From DQ towards DQG, one inequality at a time: cyclic CH₄BN, (6e, 6o)

The model geometry is Cs, with these bond lengths in Å: C–N 1.46; B–C 1.57; B–N 1.35; C–H1, C–H2 1.10; N–H3 1.01; B–H4 1.19. Angles: H1–C–N 117°, H3–N–C 135°, H4–B–C 156°. Dihedrals: H1–C–N–B 111°, B–C–N–H3 180°, H4–B–C–N 180°. H is the Coulomb Hamiltonian of 6 electrons in the 6 natural orbitals of a ¹A′ CASSCF/def2-SVP solution, with 8 inner orbitals (7 a′, 1 a″) kept full. This finite model is defined by its integrals in double precision, and its lower bounds say nothing about the continuum.

Orbitals (Cs labels; main atomic weights):
1 (a′): σ(N–H3); N 2p 46%, H3 1s 37%
2 (a′): σ(C–N); N 2p 52%, C 2p 35%
3 (a″): mixed; N 2p 78%, B 2p 18%
4 (a″): mixed; B 2p 47%, N 2p 18%, non-valence 30%
5 (a′): σ*(C–N); C 2p 36%, N 2p 23%, N 2s 13%
6 (a′): σ*(N–H3); H3 1s 51%, N 2p 29%

The determinant Φ with occupations |222000⟩ lies at −119.2030 hartree. E is H's lowest singlet eigenvalue, in millihartree (mEh) from there, and −E will be called the correlation energy. Starting from the DQ lower bound, how much does each short violated inequality of type G buy?

Energy bounds are rounded outwards (lower ones down, upper ones up). The gaps and percentages that follow come from the printed numbers.

⟨H⟩ is linear in the one- and two-electron density matrices (the moments), so its minimum under conditions that every state obeys is a lower bound, here certified in interval arithmetic. The minimizing moments are called the optimum. With annihilators a, occupations n = a†a and their total N, ⟨B†B⟩ ≥ 0 for any linear combination B of monomials aa (D), a†a† (Q) or a†a (G). The moments are spin-invariant, and obey the sum rules ⟨X(N − 6)⟩ = ⟨XS_z⟩ = 0 for X = 1 or a†a.

Full CI (95 ¹A′ functions) gives a state Ψ with the leading weights |222000⟩ 0.964, |220200⟩ 0.0078, |202020⟩ 0.0070, |211110⟩ 0.0065, |022002⟩ 0.0049, |121101⟩ 0.0040 and occupations 1.980, 1.975, 1.972, 0.028, 0.026, 0.019. Ψ proves E ≤ −77.76 and is numerically exact, so a lower bound's gap to that is its own slack. DQ gives E ≥ −401.8, a gap of 417% of the correlation energy, and DQG gives E ≥ −81.48 (4.8%, in 0.1 s). Each step below finds a few monomials that expose a violation in the last optimum, imposes the condition on all their combinations (a small block of its matrix), and minimizes again. Progress is given as a share of the way from DQ to DQG. Moments are uncertified, and those of the DQ optimum include the occupations 1.865, 1.865, 1.866, 0.134, 0.135, 0.135.

Step 1. The optimum violates G on orbitals 1 [σ(N–H3)], 2 [σ(C–N)], 3, 4 [mixed], 5 [σ*(C–N)] and 6 [σ*(N–H3)]. Take B₁ = a†₆↑a₁↑, B₂ = a†₂↑a₅↑ and B₃ = a†₃↓a₄↓.
rounded mean of | Ψ | DQ
B₁†B₁ = n₁↑(1−n₆↑) = n₁↑ − n₁↑n₆↑ | 0.989 | 0.933
B₂†B₂ = (1−n₂↑)n₅↑ = n₅↑ − n₂↑n₅↑ | 0.012 | 0.067
B₃†B₃ = (1−n₃↓)n₄↓ = n₄↓ − n₃↓n₄↓ | 0.013 | 0.067
B₁†B₂ = a†₁↑a₆↑a†₂↑a₅↑ = −a†₁↑a†₂↑a₆↑a₅↑ | −0.019 | −0.250
B₁†B₃ = a†₁↑a₆↑a†₃↓a₄↓ = −a†₁↑a†₃↓a₆↑a₄↓ | −0.037 | −0.248
B₂†B₃ = a†₅↑a₂↑a†₃↓a₄↓ = −a†₃↓a†₅↑a₄↓a₂↑ | 0.007 | 0.000
For B = B₁ + 2B₂ + 2B₃, the last column gives ⟨B†B⟩ = 0.933 + 4×0.067 + 4×0.067 − 4×0.250 − 4×0.248 + 8×0.000 = −0.523, against 0.921 in Ψ. Then E ≥ −376.7, up by 25.1, and 7.8% of the way.

Step 2. The optimum violates G on orbitals 2 [σ(C–N)], 3, 4 [mixed] and 5 [σ*(C–N)]. Take B₁ = a†₄↓a₃↓, B₂ = a†₃↑a₄↑ and B₃ = a†₂↑a₅↑.
rounded mean of | Ψ | after step 1
B₁†B₁ = n₃↓(1−n₄↓) = n₃↓ − n₃↓n₄↓ | 0.985 | 0.929
B₂†B₂ = (1−n₃↑)n₄↑ = n₄↑ − n₃↑n₄↑ | 0.013 | 0.071
B₃†B₃ = (1−n₂↑)n₅↑ = n₅↑ − n₂↑n₅↑ | 0.012 | 0.070
B₁†B₂ = a†₃↓a₄↓a†₃↑a₄↑ = a†₃↑a†₃↓a₄↓a₄↑ | −0.089 | −0.284
B₁†B₃ = a†₃↓a₄↓a†₂↑a₅↑ = −a†₂↑a†₃↓a₅↑a₄↓ | −0.046 | −0.260
B₂†B₃ = a†₄↑a₃↑a†₂↑a₅↑ = −a†₂↑a†₄↑a₅↑a₃↑ | 0.010 | 0.000
For B = B₁ + 2B₂ + 2B₃, the last column gives ⟨B†B⟩ = 0.929 + 4×0.071 + 4×0.070 − 4×0.284 − 4×0.260 + 8×0.000 = −0.683, against 0.625 in Ψ. Then E ≥ −335.5, up by 41.2, and 21% of the way.

Step 3. The optimum violates G on orbitals 1 [σ(N–H3)], 2 [σ(C–N)], 3, 4 [mixed], 5 [σ*(C–N)] and 6 [σ*(N–H3)]. Take B₁ = a†₅↓a₂↓, B₂ = a†₃↓a₄↓ and B₃ = a†₁↑a₆↑.
rounded mean of | Ψ | after step 2
B₁†B₁ = n₂↓(1−n₅↓) = n₂↓ − n₂↓n₅↓ | 0.986 | 0.931
B₂†B₂ = (1−n₃↓)n₄↓ = n₄↓ − n₃↓n₄↓ | 0.013 | 0.062
B₃†B₃ = (1−n₁↑)n₆↑ = n₆↑ − n₁↑n₆↑ | 0.009 | 0.056
B₁†B₂ = a†₂↓a₅↓a†₃↓a₄↓ = −a†₂↓a†₃↓a₅↓a₄↓ | −0.030 | −0.225
B₁†B₃ = a†₂↓a₅↓a†₁↑a₆↑ = −a†₁↑a†₂↓a₆↑a₅↓ | −0.029 | −0.193
B₂†B₃ = a†₄↓a₃↓a†₁↑a₆↑ = −a†₁↑a†₄↓a₆↑a₃↓ | 0.005 | −0.044
For B = B₁ + 2B₂ + 2B₃, the last column gives ⟨B†B⟩ = 0.931 + 4×0.062 + 4×0.056 − 4×0.225 − 4×0.193 − 8×0.044 = −0.621, against 0.878 in Ψ. Then E ≥ −321.3, up by 14.2, and 25% of the way.

Step 4. The optimum violates G on orbitals 1 [σ(N–H3)], 2 [σ(C–N)], 3, 4 [mixed], 5 [σ*(C–N)] and 6 [σ*(N–H3)]. Take B₁ = a†₄↓a₃↓, B₂ = a†₂↑a₅↑ and B₃ = a†₁↑a₆↑.
rounded mean of | Ψ | after step 3
B₁†B₁ = n₃↓(1−n₄↓) = n₃↓ − n₃↓n₄↓ | 0.985 | 0.943
B₂†B₂ = (1−n₂↑)n₅↑ = n₅↑ − n₂↑n₅↑ | 0.012 | 0.056
B₃†B₃ = (1−n₁↑)n₆↑ = n₆↑ − n₁↑n₆↑ | 0.009 | 0.048
B₁†B₂ = a†₃↓a₄↓a†₂↑a₅↑ = −a†₂↑a†₃↓a₅↑a₄↓ | −0.046 | −0.193
B₁†B₃ = a†₃↓a₄↓a†₁↑a₆↑ = −a†₁↑a†₃↓a₆↑a₄↓ | −0.037 | −0.198
B₂†B₃ = a†₅↑a₂↑a†₁↑a₆↑ = −a†₁↑a†₅↑a₆↑a₂↑ | 0.007 | −0.023
For B = B₁ + 2B₂ + 2B₃, the last column gives ⟨B†B⟩ = 0.943 + 4×0.056 + 4×0.048 − 4×0.193 − 4×0.198 − 8×0.023 = −0.389, against 0.793 in Ψ. Then E ≥ −311.6, up by 9.7, and 28% of the way.

Step 5. The optimum violates G on orbitals 1 [σ(N–H3)], 3, 4 [mixed] and 6 [σ*(N–H3)]. Take B₁ = a†₆↓a₁↓, B₂ = a†₄↑a₃↑ and B₃ = a†₁↑a₆↑.
rounded mean of | Ψ | after step 4
B₁†B₁ = n₁↓(1−n₆↓) = n₁↓ − n₁↓n₆↓ | 0.989 | 0.952
B₂†B₂ = n₃↑(1−n₄↑) = n₃↑ − n₃↑n₄↑ | 0.985 | 0.949
B₃†B₃ = (1−n₁↑)n₆↑ = n₆↑ − n₁↑n₆↑ | 0.009 | 0.047
B₁†B₂ = a†₁↓a₆↓a†₄↑a₃↑ = −a†₁↓a†₄↑a₆↓a₃↑ | 0.005 | 0.002
B₁†B₃ = a†₁↓a₆↓a†₁↑a₆↑ = a†₁↑a†₁↓a₆↓a₆↑ | −0.071 | −0.234
B₂†B₃ = a†₃↑a₄↑a†₁↑a₆↑ = −a†₁↑a†₃↑a₆↑a₄↑ | −0.023 | −0.197
For B = B₁ + B₂ + 4B₃, the last column gives ⟨B†B⟩ = 0.952 + 0.949 + 16×0.047 + 2×0.002 − 8×0.234 − 8×0.197 = −0.791, against 1.376 in Ψ. Then E ≥ −298.1, up by 13.5, and 32% of the way.

Step 6. The optimum violates G on orbitals 1 [σ(N–H3)], 2 [σ(C–N)], 5 [σ*(C–N)] and 6 [σ*(N–H3)]. Take B₁ = a†₅↑a₂↑, B₂ = a†₂↓a₅↓ and B₃ = a†₁↑a₆↑.
rounded mean of | Ψ | after step 5
B₁†B₁ = n₂↑(1−n₅↑) = n₂↑ − n₂↑n₅↑ | 0.986 | 0.944
B₂†B₂ = (1−n₂↓)n₅↓ = n₅↓ − n₂↓n₅↓ | 0.012 | 0.056
B₃†B₃ = (1−n₁↑)n₆↑ = n₆↑ − n₁↑n₆↑ | 0.009 | 0.045
B₁†B₂ = a†₂↑a₅↑a†₂↓a₅↓ = a†₂↑a†₂↓a₅↓a₅↑ | −0.084 | −0.231
B₁†B₃ = a†₂↑a₅↑a†₁↑a₆↑ = −a†₁↑a†₂↑a₆↑a₅↑ | −0.019 | −0.179
B₂†B₃ = a†₅↓a₂↓a†₁↑a₆↑ = −a†₁↑a†₅↓a₆↑a₂↓ | 0.005 | −0.001
For B = B₁ + 2B₂ + 2B₃, the last column gives ⟨B†B⟩ = 0.944 + 4×0.056 + 4×0.045 − 4×0.231 − 4×0.179 − 8×0.001 = −0.300, against 0.698 in Ψ. Then E ≥ −293.1, up by 5.0, and 34% of the way.

Step 7. The optimum violates G on orbitals 1 [σ(N–H3)], 3, 4 [mixed] and 6 [σ*(N–H3)]. Take B₁ = a†₄↓a₃↓, B₂ = a†₃↑a₄↑ and B₃ = a†₁↑a₆↑.
rounded mean of | Ψ | after step 6
B₁†B₁ = n₃↓(1−n₄↓) = n₃↓ − n₃↓n₄↓ | 0.985 | 0.948
B₂†B₂ = (1−n₃↑)n₄↑ = n₄↑ − n₃↑n₄↑ | 0.013 | 0.052
B₃†B₃ = (1−n₁↑)n₆↑ = n₆↑ − n₁↑n₆↑ | 0.009 | 0.049
B₁†B₂ = a†₃↓a₄↓a†₃↑a₄↑ = a†₃↑a†₃↓a₄↓a₄↑ | −0.089 | −0.174
B₁†B₃ = a†₃↓a₄↓a†₁↑a₆↑ = −a†₁↑a†₃↓a₆↑a₄↓ | −0.037 | −0.183
B₂†B₃ = a†₄↑a₃↑a†₁↑a₆↑ = −a†₁↑a†₄↑a₆↑a₃↑ | 0.008 | −0.001
For B = B₁ + 3B₂ + 3B₃, the last column gives ⟨B†B⟩ = 0.948 + 9×0.052 + 9×0.049 − 6×0.174 − 6×0.183 − 18×0.001 = −0.303, against 0.571 in Ψ. Then E ≥ −291.1, up by 2.0, and 35% of the way.

Step 8. The optimum violates G on orbitals 1 [σ(N–H3)], 3, 4 [mixed] and 6 [σ*(N–H3)]. Take B₁ = a†₃↑a₁↓ and B₂ = a†₄↑a₆↓.
rounded mean of | Ψ | after step 7
B₁†B₁ = n₁↓(1−n₃↑) = n₁↓ − n₁↓n₃↑ | 0.012 | −0.002
B₂†B₂ = (1−n₄↑)n₆↓ = n₆↓ − n₄↑n₆↓ | 0.008 | −0.003
B₁†B₂ = a†₁↓a₃↑a†₄↑a₆↓ = a†₁↓a†₄↑a₆↓a₃↑ | −0.005 | −0.009
The last column's −0.003 for B₂ is already impossible, and the cross term makes it worse. For B = B₁ + B₂, ⟨B†B⟩ = −0.002 − 0.003 − 2×0.009 = −0.023, against 0.010 in Ψ. Then E ≥ −289.8, up by 1.3, and 35% of the way.

Step 9. The optimum violates G on orbitals 4 [mixed] and 5 [σ*(C–N)]. Take B₁ = a†₄↑a₅↓ and B₂ = a†₅↑a₄↓.
rounded mean of | Ψ | after step 8
B₁†B₁ = (1−n₄↑)n₅↓ = n₅↓ − n₄↑n₅↓ | 0.010 | −0.002
B₂†B₂ = n₄↓(1−n₅↑) = n₄↓ − n₄↓n₅↑ | 0.011 | −0.002
B₁†B₂ = a†₅↓a₄↑a†₅↑a₄↓ = −a†₅↑a†₅↓a₄↓a₄↑ | −0.002 | −0.012
The last column's −0.002 for B₁ is already impossible, and the cross term makes it worse. For B = B₁ + B₂, ⟨B†B⟩ = −0.002 − 0.002 − 2×0.012 = −0.028, against 0.017 in Ψ. Then E ≥ −289.3, up by 0.5, and 35% of the way.

Step 10. The optimum violates G on orbitals 2 [σ(C–N)], 3, 4 [mixed] and 5 [σ*(C–N)]. Take B₁ = a†₄↓a₃↓, B₂ = a†₅↓a₂↓ and B₃ = a†₂↑a₅↑.
rounded mean of | Ψ | after step 9
B₁†B₁ = n₃↓(1−n₄↓) = n₃↓ − n₃↓n₄↓ | 0.985 | 0.950
B₂†B₂ = n₂↓(1−n₅↓) = n₂↓ − n₂↓n₅↓ | 0.986 | 0.949
B₃†B₃ = (1−n₂↑)n₅↑ = n₅↑ − n₂↑n₅↑ | 0.012 | 0.050
B₁†B₂ = a†₃↓a₄↓a†₅↓a₂↓ = −a†₃↓a†₅↓a₄↓a₂↓ | 0.010 | 0.009
B₁†B₃ = a†₃↓a₄↓a†₂↑a₅↑ = −a†₂↑a†₃↓a₅↑a₄↓ | −0.046 | −0.179
B₂†B₃ = a†₂↓a₅↓a†₂↑a₅↑ = a†₂↑a†₂↓a₅↓a₅↑ | −0.084 | −0.171
For B = B₁ + B₂ + 5B₃, the last column gives ⟨B†B⟩ = 0.950 + 0.949 + 25×0.050 + 2×0.009 − 10×0.179 − 10×0.171 = −0.333, against 0.991 in Ψ. Then E ≥ −286.7, up by 2.6, and 36% of the way.

Some later steps, taken in the same way:
step | type | the block's lowest eigenvalue | E ≥ | of the way | gap over −E
15 | G | −0.0073 | −282.7 | 37% | 264%
20 | G | −0.0025 | −282.0 | 37% | 263%
30 | G | −0.0035 | −280.4 | 38% | 261%
40 | G | −0.0015 | −279.4 | 38% | 259%

At step 10, withdrawing the block of step 1, 2, 3, 4, 5, 6, 7, 8, 9 or 10 would cost 13.5, 6.0, 22.5, 4.4, 7.3, 4.1, 3.0, 0.9, 0.5 or 2.6 mEh. After step 40, the whole matrix still has an eigenvalue of −0.55 in G.